Choosing N-representability conditions beyond P, Q and G: 7 electrons in 6 orbitals of the cyanomethyl radical with its C2–N bond stretched to 1.90 Å

The cyanomethyl radical (C₂H₂N, SMILES [CH2]C#N, with its heavy atoms numbered from the left), with its C2–N bond stretched from 1.16 to 1.90 Å. It lies in the yz plane. Bond lengths in Å: C1–C2 1.35. We keep 7 electrons in 6 localized ROHF/def2-SVP orbitals of the doublet, and freeze the other 14. Filled in the mean field: 1 = s(N), 2 = πx(C1–C2), 3 = py(N). Half filled: 4 = px(N). Empty: 5 = py(C2), 6 = πx*(C1–C2).

H = Σ h_pq E_pq + ½ Σ (pq|rs)(E_pq E_rs − δ_qr E_ps), where E_pq = a_p†a_q + b_p†b_q, and a and b annihilate up and down electrons. Our bounds are for this finite model, defined by these rounded integrals, with h_pq = h_qp, (pq|rs) = (qp|rs) = (rs|pq) and all others zero. All energies are in millihartree.
h11 = −3628, h22 = −1925, h33 = −3067, h44 = −3181, h55 = −2113, h66 = −1709, h24 = −120, h26 = 236, h35 = 294, h46 = −153
(11|11) = 689, (11|22) = 198, (11|33) = 611, (11|44) = 655, (11|55) = 289, (11|66) = 216, (22|22) = 454, (22|33) = 215, (22|44) = 206, (22|55) = 411, (22|66) = 462, (33|33) = 598, (33|44) = 575, (33|55) = 314, (33|66) = 233, (44|44) = 682, (44|55) = 291, (44|66) = 225, (55|55) = 570, (55|66) = 439, (66|66) = 496
(12|12) = 1, (13|13) = 119, (14|14) = 132, (15|15) = 14, (16|16) = 3, (23|23) = 1, (24|24) = 5, (25|25) = 14, (26|26) = 137, (34|34) = 31, (35|35) = 56, (36|36) = 2, (45|45) = 3, (46|46) = 10, (56|56) = 17
(11|24) = 31, (11|26) = −44, (11|35) = −117, (11|46) = 57, (22|24) = −18, (22|26) = −3, (22|35) = 52, (22|46) = −22, (33|24) = 26, (33|26) = −49, (33|35) = −102, (33|46) = 44, (44|24) = 32, (44|26) = −44, (44|35) = −103, (44|46) = 58, (55|26) = −107, (55|35) = 65, (55|46) = −5, (66|24) = −16, (66|26) = −10, (66|35) = 54, (66|46) = −23
(12|14) = 7, (12|16) = 1, (13|15) = −39, (14|16) = 17, (23|25) = 4, (23|34) = 2, (23|36) = −1, (23|56) = −4, (24|26) = −15, (24|35) = −8, (24|46) = 6, (25|36) = −4, (25|56) = −14, (26|35) = −16, (26|46) = −11, (34|36) = 3, (34|45) = −10, (34|56) = −2, (35|46) = −17, (36|45) = −1, (36|56) = 4

How cheaply can we bound the energy E of the lowest doublet to within 5? The variational 2-RDM (two-electron reduced density matrix) lower bound, or bootstrap, is a semidefinite program. Its unknowns are the one- and two-body moments (expectation values), and it minimizes ⟨H⟩ under conditions that the true state meets. The moments that it finds, the minimizer, need not be those of any state. They can be taken real, and averaged over spin rotations and the changes of orbitals' signs that leave H unchanged. For an open shell, averaging over rotations makes the program smaller but the bound weaker. We start with the sum rules ⟨N⟩ = 7, ⟨E_pq N⟩ = 7⟨E_pq⟩ and ⟨S²⟩ = ¾, and with ⟨O†O⟩ ≥ 0 for every O that removes two electrons (the P condition), adds two (Q) or moves one (G). At each step we try further conditions, going on to larger ones, up to a limit, if none gains much. We shortlist them by their results, and from that list keep the cheapest that meets the target, or else the cheapest that gains at least two thirds as much as the best.

For orbital 1, say, n1 = E11, m1 = 2 − n1, q1 = n1 − 1, S1 is its spin, and z1, s1 and d1 project on zero, single and double occupation. A configuration lists the number of electrons in each orbital. The upper bound comes from a truncated configuration-interaction (CI) trial state, here CI in the configurations 222100, 202102, 221110, 211210, 220120, 212101, 212200 and 211111, at −12156.36. Its main configurations, with their weights rounded down, are 222100 94.0%, 202102 3.7%, 221110 0.86%, 220120 0.44%, 211210 0.33%, 212101 0.23%. We build several such states with the help of full CI, which is affordable here, and pick one with a small error. Full CI also guides the search, by showing how much is left to gain. Numbers are computed in floating point unless they are called proved. Proved bounds are rounded outwards. Unproved energies and gains can be off by 1 in their last digit, as we round them so that they add up. Working uses the printed numbers, an expectation value given without working uses the unrounded moments, and a 0 may be a small number rounded.

Step 1. P, Q and G give −12174.79, which leaves a gap of 18.43. We show a few of the moments, rounded, in units of 10⁻³. We mostly pick ones that differ a lot from the trial state's, or that a test below depends on.
moment | meaning | trial state | minimizer
m3 | holes in py(N) | 22 | 167
n5 | electrons in py(C2) | 22 | 135
m2m3 | holes in πx(C1–C2) times holes in py(N) | 5 | 124
m2n6 | holes in πx(C1–C2) times electrons in πx*(C1–C2) | 155 | 195
m2q4 | holes in πx(C1–C2) times excess electrons in px(N) | 5 | 69
S4·S6 | spin correlation of px(N) and πx*(C1–C2) | −1 | −23
E53 | an electron from py(N) to py(C2) | 93 | 169
Against the trial state, the minimizer changes the terms of H that move no electrons by +35.7. Among the others, it saves most on moving an electron from py(N) to py(C2) (−23.0).

Erdahl's T1 condition is ⟨O†O + OO†⟩ ≥ 0 for any sum O of products of three annihilators. The three-body terms cancel. T2 is like T1, but for products of a creator followed by two annihilators. The negative eigenvalues of the whole T1 matrix, over spin orbitals, add up to −322 in those units, with most weight on products of the orbitals 256 (28%), 246 (22%), 235 (10%) and 236 (10%). Those of T2 add up to −1180, led by 3†26 (8%), 6†36 (6%), 6†46 (6%) and 6†56 (6%).

To find the numbered tests, we scan thousands of simple inequalities at the minimizer, and pick a few that it breaks, favouring short ones with a large estimated gain.

(1) An odd number of electrons in πx(C1–C2), px(N) and πx*(C1–C2) leaves a net spin. With Y = m2 − q4 − n6 and T = S2 − S4 − S6, Y + 2Tz is odd, so its square is at least 1, and averaging over rotations gives 3Y² + 4T² ≥ 3.
⟨Y²⟩ = ⟨1 + m2 + n6 + 2 z2 − s4 + 2 d6 − 2 m2q4 − 2 m2n6 + 2 q4n6⟩ = 1000 + 141 + 103 + 2(52) − 924 + 2(48) − 2(69) − 2(195) + 2(12) = 16
⟨T²⟩ = ⟨¾ s2 + ¾ s4 + ¾ s6 − 2 S2·S4 − 2 S2·S6 + 2 S4·S6⟩ = ¾(37) + ¾(924) + ¾(7) − 2(7) − 2(−2) + 2(−23) = 670
⟨3Y² + 4T² − 3⟩ = 3(16) + 4(670) − 3000 = −272, which is impossible. The trial state gives 29.1.

(2) The spin of px(N) can couple to πx*(C1–C2) only while that holds one electron, and S4·S6 is −¾ in a singlet and ¼ in a triplet. So S4·S6 ≥ −¾ s6.
⟨¾ s6 + S4·S6⟩ = ¾(7) + (−23) = −17.75, which is impossible. The trial state gives 2.1.

(3) X = m3 + n6 − m2 takes integer values, so X² ≥ X.
⟨X⟩ = ⟨m3 + n6 − m2⟩ = 167 + 103 − 141 = 129
⟨X²⟩ = ⟨m2 + m3 + n6 + 2 z2 + 2 z3 + 2 d6 − 2 m2m3 − 2 m2n6 + 2 m3n6⟩ = 141 + 167 + 103 + 2(52) + 2(21) + 2(48) − 2(124) − 2(195) + 2(43) = 101
⟨½X(X − 1)⟩ = ½(101) − ½(129) = −14, which is impossible. The trial state gives 5.7.

Braces limit O to some orbitals. Three sets in braces give the orbitals for each of O's three factors. We can ask that a few orbitals have a positive reduced density matrix, with only the electron numbers and spins that the other orbitals can complete. Its higher moments are new unknowns, shared with any other condition on those orbitals. A triangle inequality says that the probabilities of an occupation pattern on three spin orbitals and of its opposite have a nonnegative sum.
A condition's cost is its number of Lagrange multipliers: one for an equation or inequality, and r(r + 1)/2 for each spin block with r rows, which makes 2034 for P, Q and G. Its least eigenvalue is that of its matrix at the current minimizer, in the moments' units, with a row for each distinct product of operators. Its gain is the rise in the bound when we add it and solve again. A density matrix has a row for each allowed state. Higher moments are chosen to make the least eigenvalue as large as possible, even where kept conditions share them.
To search for good orbitals for a type of condition, we estimate the gains of many choices, solve with up to three of the most promising, and list the best. Other candidates may just take the orbitals of a numbered test. In all we solve with 16 conditions, and list 10.
condition | cost | least eigenvalue | gain
(2) alone | 1 | – | 0.17
density matrix of {4,6} | 15 | −3.0 | 0.23
(2) for every choice of orbitals | 30 | – | 0.17
(3) for every choice of orbitals | 60 | – | 0.35
density matrix of {2,3,6} | 104 | −0.90 | 0.67
density matrix of {2,4,6} | 104 | −1.4 | 2.36
T2 on {3,5}†{2,6}{4,6} | 126 | −21 | 2.21
T1 on {2,6}{4,6}{3,4,5} | 218 | −27 | 3.33
T1 on {2,4,5,6} | 220 | −24 | 2.49
all triangle inequalities | 440 | −12 | 0.86
We keep the density matrix of {2,4,6}, and the gap falls to 16.07.

Step 2.
moment | meaning | trial state | minimizer
m3 | holes in py(N) | 22 | 134
n5 | electrons in py(C2) | 22 | 132
m3q4 | holes in py(N) times excess electrons in px(N) | 3 | 80
S2·S5 | spin correlation of πx(C1–C2) and py(C2) | 0 | 16
E53 | an electron from py(N) to py(C2) | 93 | 175

The negative eigenvalues of T1 add up to −213, led by 256 (35%), 344 (11%), 235 (10%) and 345 (7%). Those of T2 add up to −796, led by 3†26 (9%), 5†35 (6%), 2†25 (6%) and 2†23 (4%).

(4) X = m3 − q4, or 3 less the electrons in py(N) and px(N), takes integer values, so X² ≥ X.
⟨X⟩ = ⟨m3 − q4⟩ = 134 − 44 = 90
⟨X²⟩ = ⟨1 + m3 + 2 z3 − s4 − 2 m3q4⟩ = 1000 + 134 + 2(24) − 949 − 2(80) = 73
⟨½X(X − 1)⟩ = ½(73) − ½(90) = −8.5, which is impossible. The trial state gives 5.7. Mixing in 8.5/14.2 ≈ 60% of the trial state would repair it, so alone it can close at most that much of the gap.

(5) The spin of py(C2) can couple to πx(C1–C2) only while that holds one electron. So S2·S5 ≤ ¼ s2.
⟨¼ s2 − S2·S5⟩ = ¼(42) − 16 = −5.5, which is impossible. The trial state gives 2.1. So alone it can close at most 5.5/7.6 ≈ 72% of the gap.

T2′ extends T2 by letting each of its two squares add its own single annihilators, on any of the same orbitals, to O.
We solve with 13 conditions, and list 8.
condition | cost | least eigenvalue | gain
(5) alone | 1 | – | 0.05
(4) alone | 1 | – | 0.40
density matrix of {3,4} | 15 | −1.1 | 0.40
(5) for every choice of orbitals | 30 | – | 0.05
T2′ on {2,5} | 81 | −8.5 | 0.04
T1 on {2,3,5,6} | 220 | −16 | 0.73
T2′ on {3,4}†{3,5}{3,4,5} | 274 | −3.6 | 2.88
T1 on {2,4}{3,5}{2,3,4,5,6} | 336 | −25 | 2.11
We keep T2′ on {3,4}†{3,5}{3,4,5}, and the gap falls to 13.19.

Step 3. The unit is now 10⁻⁴.
moment | meaning | trial state | minimizer
m3 | holes in py(N) | 225 | 1312
n5 | electrons in py(C2) | 225 | 1074
m1n5 | holes in s(N) times electrons in py(C2) | 0 | 4
m3n5 | holes in py(N) times electrons in py(C2) | 313 | 1319
E53 | an electron from py(N) to py(C2) | 926 | 1484

The negative eigenvalues of T1 add up to −2051, led by 256 (34%), 246 (11%), 235 (9%) and 236 (9%). Those of T2 add up to −6646, led by 3†26 (9%), 2†25 (7%), 6†56 (6%) and 6†36 (5%).

(6) An odd number of electrons in s(N) and py(C2) leaves a net spin. With Y = m1 + 2 m3 − n5 − 1 and T = S1 − S5, Y + 2Tz is odd, so 3Y² + 4T² ≥ 3.
⟨Y²⟩ = ⟨1 − m1 + 3 n5 + 2 z1 + 8 z3 + 2 d5 + 4 m1m3 − 2 m1n5 − 4 m3n5⟩ = 10000 − 9 + 3(1074) + 2(5) + 8(100) + 2(152) + 4(1) − 2(4) − 4(1319) = 9047
⟨T²⟩ = ⟨¾ s1 + ¾ s5 − 2 S1·S5⟩ = ¾(0) + ¾(771) − 2(0) ≈ 578
⟨3Y² + 4T² − 3⟩ = 3(9047) + 4(578) − 30000 = −547, which is impossible. The trial state gives 0.

We solve with 15 conditions, and list 7.
condition | cost | least eigenvalue | gain
(6) alone | 1 | – | 0.12
(6) for every choice of orbitals | 60 | – | 0.12
T2′ on {2,5} | 81 | −25 | 0.00
density matrix of {3,4,5} | 104 | −7.9 | 3.90
T1 on {3,5}{4,6}{2,4,6} | 157 | −186 | 1.56
T2′ on {6}†{3,5}{2,4,6} | 274 | −67 | 0.25
T1 on {2,4}{3,5}{2,3,4,5,6} | 336 | −190 | 1.51
We keep the density matrix of {3,4,5}, and the gap falls to 9.29.

Step 4.
moment | meaning | trial state | minimizer
m3 | holes in py(N) | 225 | 552
n5 | electrons in py(C2) | 225 | 552
m2m3 | holes in πx(C1–C2) times holes in py(N) | 51 | 418
m3n5 | holes in py(N) times electrons in py(C2) | 313 | 736
E53 | an electron from py(N) to py(C2) | 926 | 1433
Against the trial state, the minimizer changes the terms of H that move no electrons by +18.2. Among the others, it saves most on moving an electron from py(N) to py(C2) (−6.2), then two electrons from py(N) and px(N) to py(C2) and πx*(C1–C2) (−4.3), then an electron from px(N) to πx*(C1–C2) (−4.1).

The negative eigenvalues of T1 add up to −1063, led by 256 (28%), 235 (10%), 344 (9%) and 345 (7%). Those of T2 add up to −4012, led by 3†26 (8%), 6†56 (6%), 6†36 (6%) and 5†35 (5%).

(7) This tests the amplitude for moving two electrons from πx(C1–C2) and py(C2) to py(N) and πx*(C1–C2) with the T2 operators u = E25a3, v = E23a5, w = E65a5 and x = E52a3, writing (u,v) for ⟨u†v + vu†⟩.
(u,u) = ⟨m3 − ½ m2m3 + ½ m2n5 − ½ m3n5 − 2 S2·S5⟩ = 68
(v,v) = ⟨m3 − ½ m2m3 + ½ m2n5 − ½ m3n5 − 2 S2·S3⟩ = 245
(w,w) = ⟨½ n6 + d5 − ½ n5n6⟩ = 465
(x,x) = ⟨2 − m2 − m3 − n5 + ½ m2m3 + ½ m2n5 + ½ m3n5 − 2 S2·S5⟩ = 18381
(u,v) = ⟨−½ m3 + ¼ m2m3 − ¼ m2n5 + ¼ m3n5 + S2·S3 + S2·S5 − S3·S5⟩ = 141
(u,w) = ⟨−½ E32E65 − ½ E62E35⟩ = −136
(u,x) = ⟨E52²⟩ = −645
(v,w) = ⟨½ E32E65⟩ = 217
(v,x) = ⟨−½ E52²⟩ = 323
(w,x) = 0
For O = 18u − 12v + 10w + x, (O,O) = 324(68) + 144(245) + 100(465) + 18381 − 432(141) + 360(−136) + 36(−645) − 240(217) − 24(323) + 20(0) = −70731, which is impossible. The trial state gives 51001.

Doublet or quartet limits O to that spin.
We solve with 29 conditions, and list 12. From a long list like this one we also drop some at random, but never the best of all.
condition | cost | least eigenvalue | gain
(7) with any coefficients | 10 | −128 | 0.13
T1 on {5}{2,6}{2,4,6} | 42 | −79 | 0.45
T2′ on {1,6} | 81 | −2.2 | 0.00
T2 on {2,4,6}†{6}{3,5} | 99 | −30 | 0.19
density matrix of {2,3,5} | 104 | −2.2 | 0.29
T1 on {3,5}{4,6}{2,4,6} | 157 | −98 | 1.01
T2 on {2,5,6}†{2,5}{3,5} | 276 | −55 | 0.18
T2′ on {3,5}†{2,6}{4,6} | 321 | −67 | 0.60
T2′ on {3,5}†{2,4,6}{2,4,6} | 427 | −81 | 0.94
density matrix of {3,4,5,6} | 846 | −2.8 | 3.94
T1 on {2,3,4,5,6} | 875 | −100 | 1.68
quartet T2 on {2,3,4,5,6} | 1275 | −61 | 0.73
We keep the density matrix of {3,4,5,6}, and the gap falls to 5.35.

Step 5.
moment | meaning | trial state | minimizer
m3 | holes in py(N) | 225 | 422
n5 | electrons in py(C2) | 225 | 442
S1·S2 | spin correlation of s(N) and πx(C1–C2) | 0 | 6
S1·S5 | spin correlation of s(N) and py(C2) | 0 | 5
E53 | an electron from py(N) to py(C2) | 926 | 1253

The negative eigenvalues of T1 add up to −252, led by 256 (23%), 236 (22%), 246 (9%) and 235 (8%). Those of T2 add up to −920, led by 5†26 (10%), 6†26 (6%), 2†25 (6%) and 4†26 (6%).

(8) While s(N) holds one electron, the other orbitals have spin 0 or 1, to make ½ in all. Then S1·S = ½(S² + S1² − (S − S1)²) is ¾ or −¼. So S1·S ≤ ¾ s1.
⟨S1·S⟩ = ⟨¾ s1 + S1·S2 + S1·S3 + S1·S4 + S1·S5 + S1·S6⟩ = ¾(18) + 6 + 0 + 0 + 5 + 1 = 25.5
⟨¾ s1 − S1·S⟩ = ¾(18) − 25.5 = −12, which is impossible. The trial state gives 0.

We solve with 16 conditions, and list 9.
condition | cost | least eigenvalue | gain
(8) alone | 1 | – | 0.02
(8) for every choice of orbitals | 6 | – | 0.02
T1 on {2,4,5,6} | 220 | −7.7 | 0.11
T2′ on {1,2,6} | 606 | −0.78 | 0.00
density matrix of {2,4,5,6} | 846 | −0.96 | 0.94
T1 on {2,3,4,5,6} | 875 | −26 | 0.30
T2′ on {2,3,4,5}†{5,6}{2,4,5,6} | 1921 | −44 | 0.35
all of T1 | 2695 | −26 | 0.32
T2 on {2,3,4,5,6}†{2,6}{2,3,4,5,6} | 3870 | −37 | 0.36
We keep the density matrix of {2,4,5,6}, and the gap falls to 4.41.

These five additions cost 2174, and meet the target. Leaving out each addition in turn would lose 0.00, 0.00, 0.00, 2.46 and 0.94. So T2′ on {3,4}†{3,5}{3,4,5}, the costliest that the target can spare, could now be dropped, which would save 274 and leave a gap of 4.41. For comparison, P, Q and G would leave 13.80 with all of T1 at a cost of 2695, or 5.66 with all of T2′ at a cost of 30201.

For the member of the multiplet with Sz = S, which S₊ annihilates, instead of the average over rotations, P, Q and G alone would cost 5772 and leave an energy gap of 11.72.

For the conditions that we kept, the Lagrange multipliers write H as a constant plus terms with nonnegative expectation values (a sum-of-squares certificate, too long to print). Rounding them and the trial state, checking in exact arithmetic and rounding the result outwards proves −12160.78 ≤ E ≤ −12156.36.
Evaluating the certificate in the trial state shows where the remaining gap is, rounded so as to add up: 0.21 in P, 0.51 in Q, 1.24 in G, 0.04 in the density matrix of {2,4,6}, 1.30 in the density matrix of {3,4,5,6} and 1.11 in the density matrix of {2,4,5,6}. The other conditions have under 0.01 each. Full CI gives −12159.90, so 3.54 of the gap is the trial state's own error.